Ground state of 6 logarithmic charges on the real line beside 1 fixed charge

6 classical unit charges move on the real line, with the pair energy −ln|x − x′|. Each also has the energy U(x) = x²/2 − x − 2 ln|x|, from a displaced harmonic trap and a charge 2 fixed at 0. Find the lowest energy E₀, and how many charges lie on each side of 0.

Bounds, including the cost of any other n, are rounded outwards (lower ones down, upper ones up). Gaps come from the printed bounds.

With the order fixed, and the number n of charges left of 0, every term is convex, so the energy lies above its tangent plane and a stationary point is that sector's minimum. Following Stieltjes, let y = Π(x − x_i). The force on x_i from the other mobile charges is y″/(2y′), and must equal U′ = x − 1 − 2/x. So xy″ + (−2x² + 2x + 4)y′ vanishes at all 6 zeros of y, and is a multiple of y. The leading power fixes the factor as −12x + λ, with λ still free.

Moving −12xy to the left leaves a tridiagonal eigenvalue problem for λ:
1 ↦ 12x
x ↦ 10x² + 2x + 4
x² ↦ 8x³ + 4x² + 10x
x³ ↦ 6x⁴ + 6x³ + 18x²
x⁴ ↦ 4x⁵ + 8x⁴ + 28x³
x⁵ ↦ 2x⁶ + 10x⁵ + 40x⁴
x⁶ ↦ 12x⁶ + 54x⁵
The leading minors of λ minus this matrix, by the three-term recursion, are
λ
λ² − 2λ − 48
λ³ − 6λ² − 140λ + 192
λ⁴ − 12λ³ − 248λ² + 1320λ + 5760
λ⁵ − 20λ⁴ − 320λ³ + 4312λ² + 18720λ − 78336
λ⁶ − 30λ⁵ − 280λ⁴ + 9432λ³ + 15280λ² − 476736λ − 138240
λ⁷ − 42λ⁶ − 28λ⁵ + 14952λ⁴ − 63344λ³ − 1125792λ² + 3560832λ + 10119168

The last has 7 real roots. Each gives a y with a different n, as isolating its zeros in interval arithmetic shows, so every sector is covered. Σx and E use the unrounded zeros.
λ | Σx | zeros | n | E, at least
−15.625 | 13.812 | 0.617, 1.217, 1.866, 2.562, 3.326, 4.224 | 0 | −6.6199
−8.655 | 10.327 | −1.606, 0.866, 1.579, 2.321, 3.12, 4.048 | 1 | −10.0013
−1.888 | 6.944 | −1.997, −1.055, 1.213, 2.038, 2.889, 3.856 | 2 | −10.560494
5.094 | 3.453 | −2.29, −1.425, −0.714, 1.652, 2.602, 3.628 | 3 | −8.4422
12.614 | −0.307 | −2.545, −1.722, −1.057, −0.502, 2.187, 3.331 | 4 | −3.5571
20.799 | −4.4 | −2.778, −1.985, −1.346, −0.808, −0.37, 2.888 | 5 | 4.3251
29.66 | −8.83 | −2.997, −2.227, −1.606, −1.079, −0.637, −0.285 | 6 | 15.5529
Each sector attains its E, so −10.560494 ≤ E₀ ≤ −10.560493, with n = 2. Any other n costs at least 0.55 more. For n = 2, y ≈ x⁶ − 6.944x⁵ + 7.137x⁴ + 34.53x³ − 59.03x² − 27.40x + 58.07.

Cluster bounds, for comparison. Averaging over all subsets of m charges, E is 30/(m(m − 1)) times the mean energy of a subset in the weaker field tU, with t = (m − 1)/5. The same equation gives a subset's minimum. The last column is the gap per pair, relative to the unit coupling.
m | t | best positions | minimum | factor | lower bound | gap
2 | 1/5 | −1.492, 2.852 | −1.28405 | 15 | −19.261 | 58%
3 | 2/5 | −1.562, 1.633, 3.452 | −3.11701 | 5 | −15.586 | 34%
4 | 3/5 | −1.587, 1.206, 2.402, 3.745 | −5.23441 | 5/2 | −13.087 | 17%
5 | 4/5 | −1.599, 0.993, 1.886, 2.835, 3.924 | −7.54384 | 3/2 | −11.316 | 5.0%